Testing a trial state with one node for a particle on the 4-sphere

A particle on the unit 4-sphere has H = −∇² + V with V = 16 cos²θ − cos⁴θ (ħ²/2m = 1), where θ is the angle from a pole. E₀ < E₁ < … are its levels among functions of θ alone. Here ∇²ψ = ψ″ + 3ψ′ cot θ, with weight sin³θ. With c = cos θ ∈ [−1, 1], V = 16c² − c⁴. The state ψ = 1/5 + c has as many nodes as the eigenfunction of E₁, and mean energy C. Prove or refute the claim E₁ ≤ C.

Bounds are rounded outwards (lower ones down, upper ones up), and C is rounded towards E₁. Gaps and percentages come from the rounded numbers as printed.

The variational principle covers the trial state only if it is orthogonal to the exact lowest state. Here ψ′ = −sin θ. Averaging over the normalized measure, ⟨cⁿ⁺²⟩/⟨cⁿ⟩ = (n + 1)/(n + 5) and odd moments vanish, so ⟨c²⟩ = 1/5, ⟨c⁴⟩ = 3/35 and ⟨c⁶⟩ = 1/21. Then
  norm = ⟨c² + 2c/5 + 1/25⟩ = 1/5 + 1/25 = 6/25
  kinetic = ⟨−c² + 1⟩ = −1/5 + 1 = 4/5
  potential = ⟨−c⁶ − 2c⁵/5 + 399c⁴/25 + 32c³/5 + 16c²/25⟩ = −1/21 + 171/125 + 16/125 = 3802/2625
so C = (4/5 + 3802/2625)/(6/25) = 2951/315 < 9.37.

Let ξ = P exp(−∫W dθ) have one node in 0 < θ < π. States that vanish at ξ's node form a subspace of codimension one, on which Barta's argument works on each side, so E₁ ≥ inf U with U = Hξ/ξ = V + div W − W² + (2WP′ − ∇²P)/P and div W = W′ + 3W cot θ. W is chosen to cancel the pole, and primes mean d/dθ. Take P = c and W = −2c sin θ. Then
  2WP′ − ∇²P = 8c − 4c³ = (8 − 4c²)c
  V + div W − W² = 3c⁴ + 2c² + 2
  U = 3c⁴ − 2c² + 10
  U − 29/3 = 3c⁴ − 2c² + 1/3 = 3(c² − 1/3)² ≥ 0
so E₁ ≥ 29/3 > 9.66. That exceeds C, so the claim is false.

A second Ritz value is always an upper bound. Take φ = 1 and the orthogonal χ = c. Matrix elements are taken as (g, Hh) = ∫(g′h′ + Vgh). Averaging over the normalized measure, ⟨cⁿ⁺²⟩/⟨cⁿ⟩ = (n + 1)/(n + 5) and odd moments vanish, so ⟨c²⟩ = 1/5, ⟨c⁴⟩ = 3/35 and ⟨c⁶⟩ = 1/21. Then
  (φ, Hφ) = ⟨−c⁴ + 16c²⟩ = −3/35 + 16/5 = 109/35
  (φ, Hχ) = ⟨−c⁵ + 16c³⟩ = 0
  (χ, Hχ) = ⟨−c⁶ + 16c⁴ − c² + 1⟩ = −1/21 + 48/35 − 1/5 + 1 = 223/105
  ‖χ‖² = ⟨c²⟩ = 1/5
The Ritz values solve (E − 109/35)(E − 223/21) = 0, so E₀ ≤ 109/35 < 3.12 and E₁ ≤ 223/21 < 10.62.

So 9.66 ≤ E₁ ≤ 10.62, a gap of 13% of the spacing E₁ − E₀ (7.44). Numerically (uncertified) E₁ ≈ 9.800. On the same scale the lower bound misses it by 1.9%, and the upper by 11%.